Three strictly correlated electrons in a dome-shaped cloud with a dome-shaped core

In continuous three-dimensional space, three electrons have a density ρ that is the sum of a part ∝ (1 − r²/4) for r < 2, holding 0.5, and a part ∝ √(1 − r²/16) for r < 4, holding 2.5. Pairs at distance d repel with w = exp(−d/2)/d. V is the least mean repulsion of any plan, a joint distribution of the 3 positions with density ρ.

Bounds on V are rounded outwards (lower ones down, upper ones up), and percentages come from the printed numbers unless stated otherwise.

A first bound uses only ∫r²ρ = 0.5·(12/7) + 2.5·8 = 146/7. As Σ_{i<j} d² = 3Σ|r_i|² − |Σr_i|², the mean d² of the 3 pairs is at most 1·(146/7) ≈ 20.86, and since w is falling and convex in d², V is at least 3 times w at that d²: V ≥ 0.0669.

Upper bounds. The mean number N(r) within r is 1, 2 at r = 2.02, 3.04. Cut ρ into 1200 thin shells of equal weight, deal them into 400 equally likely configurations, optimize each one's angles and rotate it at random. Placing electrons at N(r) = t, 1 + t, 2 + t for 0 < t < 1 gives V ≤ 0.097990, the zigzag t, 2 − t, 2 + t gives 0.089973, and annealing the deal gives 0.088321 (2 s).

Lower bounds. Suppose w ≥ g = u(r) + u(r′) + Σ_{l≤L} K_l(r, r′) P_l(cos θ) at all radii and mutual angles θ, where each kernel K_l is positive semidefinite. Summed over all pairs and self-pairs, its term is a sum of squared multipole moments, which average at least those of ρ (zero for l > 0). So V ≥ 2∫ρu + ½∬ρρK₀ − ½Σ∫ρK_l(r, r). A semidefinite program finds g in 16 radial splines, and interval arithmetic checks it everywhere, lowering it slightly where needed. Gaps to the best plan are relative to its repulsion:
L | unknowns | V ≥ | gap | time | g at r = r′ = 2.6
0 | 136 | 0.061178 | 31% | 5 s | 0.0143
1 | 272 | 0.088219 | 0.12% | 5 s | 0.0380 + 0.0297 cos θ
2 | 408 | no gain | 0.12% | 6 s | 0.0380 + 0.0298 cos θ
3 | 544 | no gain | 0.12% | 7 s | 0.0380 + 0.0299 cos θ
Terms of g under 0.00005 in size are left out.

So 0.088219 ≤ V ≤ 0.088321. What follows is uncertified. In the best plan, multipole fluctuations account for 37% of the unrounded gap (l = 0) and 14% (l = 1). The rest is any other l, w − g on the plan's pairs, and discretization.

The bound's derivative approximates the Kantorovich potential v = δV/δρ; a trap −v would balance the repulsion. The last three columns are averages over the best plan, for an electron at r and for the count within r:
r | N(r) | ρ | v − v(3.7) | outward force | distance to nearest neighbour | count's variance
1 | 0.20 | 0.043 | 0.107 | 0.039 | 3.9 | 0.16
1.5 | 0.56 | 0.031 | 0.0862 | 0.044 | 3.8 | 0.25
1.9 | 0.91 | 0.018 | 0.0683 | 0.045 | 3.6 | 0.14
2.3 | 1.22 | 0.013 | 0.0507 | 0.043 | 3.8 | 0.17
2.6 | 1.50 | 0.012 | 0.0381 | 0.041 | 3.9 | 0.45
2.9 | 1.83 | 0.011 | 0.0263 | 0.038 | 3.9 | 0.59
3.1 | 2.07 | 0.010 | 0.0190 | 0.035 | 3.9 | 0.61
3.4 | 2.43 | 0.0083 | 0.00898 | 0.032 | 4.0 | 0.52
3.7 | 2.78 | 0.0060 | 0 | 0.028 | 4.3 | 0.26

How closely the rounded series for g follow w at r = r′ = 2.6:
θ | w | L = 1
15° | 1.0493 | 0.0667
30° | 0.3791 | 0.0637
45° | 0.1858 | 0.0590
60° | 0.1048 | 0.0529
75° | 0.0649 | 0.0457
90° | 0.0433 | 0.0380
105° | 0.0308 | 0.0303
120° | 0.0234 | 0.0232
150° | 0.0162 | 0.0123
180° | 0.0143 | 0.0083

Each program's dual is a relaxed pair distribution. In any plan 3 + 2⟨Σ_{i<j} P_l(cos θ)⟩ is a mean square, but these distributions need to keep it nonnegative only for l ≤ L:
l | L = 1 | plan
1 | 0.1 | 0.1
2 | 2.3 | 2.4
3 | 5 | 5
4 | 1.7 | 1.8
5 | 2.7 | 2.6
6 | 4 | 4

Some of the plan's configurations, as radii and angles from the outermost, with their repulsion before rounding:
3.5 at 0°, 3.5 at 109°, 0.79 at 126°: repulsion 0.0774
3.2 at 0°, 3.1 at 108°, 1.2 at 124°: repulsion 0.0875
2.9 at 0°, 2.9 at 109°, 1.4 at 125°: repulsion 0.0928
3.8 at 0°, 2.1 at 107°, 1.7 at 108°: repulsion 0.0886
2.6 at 0°, 2.5 at 114°, 1.9 at 122°: repulsion 0.0985